O(6) quantum rotors on the zigzag chain

Each site of the infinite zigzag chain (short bonds join i to i + 1, and long bonds i to i + 2) has a unit vector n with 6 components, whose squared angular momentum L² has levels l(l + 4). A site has 2 short bonds and 2 long bonds.
H = ½ Σ L_i² − 4 Σ_short n_i·n_j − 2 Σ_long n_i·n_j.
Bound the ground-state energy per site, e.

Bounds are rounded outwards (lower ones down, upper ones up). Gaps come from the printed bounds.

Write the coupling as −6n·γn, where the matrix γ has 1/3 on short bonds and 1/6 on long bonds. Then −1 ≤ γ ≤ 1, and dropping L² gives e ≥ −6. Next give each bond the share |γ_ij| of its ends' kinetic energy. Its ground state is rotation invariant, and there it is |γ_ij| times the pendulum L² − 12 cos θ, with cos θ = n_i·n_j, which is tridiagonal on the zonal harmonics C_l, since cos θ C_l = ((l + 4)C_(l+1) + l C_(l−1))/(2l + 4). Its off-diagonal entries are negative, so putting any positive numbers in place of the C_l bounds it by the least ratio of a row's value to its C_l. Successive ratios C_l/C_(l−1) = 0.305, 0.21, 0.152, 0.115, 0.105, 1, 1, … give at least −3.663. The shares add up to ½ per site, so e ≥ −1.832.

Completing a square gives L_i² ≥ div F_i − F_i² for any tangent field F_i. For a matrix B = b(γ), let F_i be the part of (Bn)_i tangent to the sphere, and s = n_i·(Bn)_i. Then L_i² ≥ 5(B_ii − s) + s² − (Bn)_i², and s² − 5s ≥ −25/4. What is left of H is a quadratic form in unit vectors, which its extreme eigenvalue bounds, so
e ≥ (5/2) tr b − 25/8 − ½ max(b² + 12γ),
with the trace taken per site and the maximum over −1 ≤ γ ≤ 1. Closed walks, with steps u = 1/3 and v = 1/6, give tr γ² = 2u² + 2v² = 5/18, tr γ³ = 6u²v = 1/9, tr γ⁴ = 6u⁴ + 24u²v² + 6v⁴ = 11/72, tr γ⁵ = 40u⁴v + 60u²v³ = 55/486 and tr γ⁶ = 20u⁶ + 210u⁴v² + 180u²v⁴ + 20v⁶ ≈ 0.115, while tr γ = 0.
b = 3.41 − 1.76γ has tr b = 3.41 and b² + 12γ = 11.6281 − 0.0032γ + 3.0976γ² ≤ 14.729, so e ≥ −1.965.
b = 3.59 − 1.86γ − 0.68γ² has tr b ≈ 3.40111 and b² + 12γ = 12.8881 − 1.3548γ − 1.4228γ² + 2.5296γ³ + 0.4624γ⁴ ≤ 13.104, so e ≥ −1.175.
b = 3.6 − 1.73γ − 0.6γ² − 0.27γ³ has tr b ≈ 3.40333 and b² + 12γ = 12.96 − 0.456γ − 1.3271γ² + 0.132γ³ + 1.2942γ⁴ + 0.324γ⁵ + 0.0729γ⁶ ≤ 13, so e ≥ −1.117.
The spherical model's b = √(12.362 − 12γ) has tr b ≥ 3.3182 by Gauss quadrature, so e ≥ −1.011.

From above, independent rotors with |ψ|² = exp(κ cos θ) have ⟨cos θ⟩ = m(κ) = I₃(κ)/I₂(κ) and energy (5/8)κm − 6m². At κ = 3.8, m = 0.5031 and e ≤ −0.323. The bound from a Jastrow state, |ψ|² = exp(−0.31 × potential energy), is only −0.506. Let |ψ|² be the distribution of the directions of Gaussian vectors, each component with covariance R = (12 + 0.95 − 12γ)^(−1/2). Their correlation ρ ≥ 0.29622 and 0.21792 across bonds gives ⟨n_i·n_j⟩ = (75π/256)ρ ₂F₁(½, ½; 4; ρ²) ≥ 0.27416 and 0.20117. The kinetic energy is ⅛ of the Fisher information under rotations, which forgetting the lengths can't raise. So it is at most (15/4)(R_ii (R⁻¹)_ii − 1) ≤ 0.78875, and e ≤ 0.78875 − 4 × 0.27416 − 2 × 0.20117 ≤ −0.710.

The table collects the lower bounds, by the degree of b. Gaps to −0.710 are relative to the best trial state's |e|, 0.710.
method | e ≥ | gap | seconds
single bonds | −1.832 | 158% | –
degree 1 | −1.965 | 177% | 0.006
degree 2 | −1.175 | 65% | 0.007
degree 3 | −1.117 | 57% | 0.009
degree 5 | −1.037 | 46% | 0.02
degree 8 | −1.016 | 43% | 0.07
square root | −1.011 | 42% | 0.2
So −1.011 ≤ e ≤ −0.710. Second-order perturbation theory gives −(16 + 4)/30 ≈ −0.667, above a trial state. Spin waves give −6 + 5/2 × 3.237 ≈ 2.09, above a trial state.

With N components, the coupling scaled as N(N − 1), and the better lower bound's gap relative to the size of the upper bound:
N | factor | e ≥ (bonds) | e ≥ (square root) | e ≤ | state | gap
2 | 1/15 | −0.131 | −0.107 | −0.035 | Jastrow | 206%
3 | 0.2 | −0.381 | −0.251 | −0.120 | Gaussian | 109%
5 | 2/3 | −1.233 | −0.702 | −0.458 | Gaussian | 53%
9 | 2.4 | −4.34 | −2.28 | −1.80 | Gaussian | 27%
16 | 8 | −14.31 | −7.16 | −6.29 | Gaussian | 14%
32 | 496/15 | −58.67 | −28.58 | −26.81 | Gaussian | 6.6%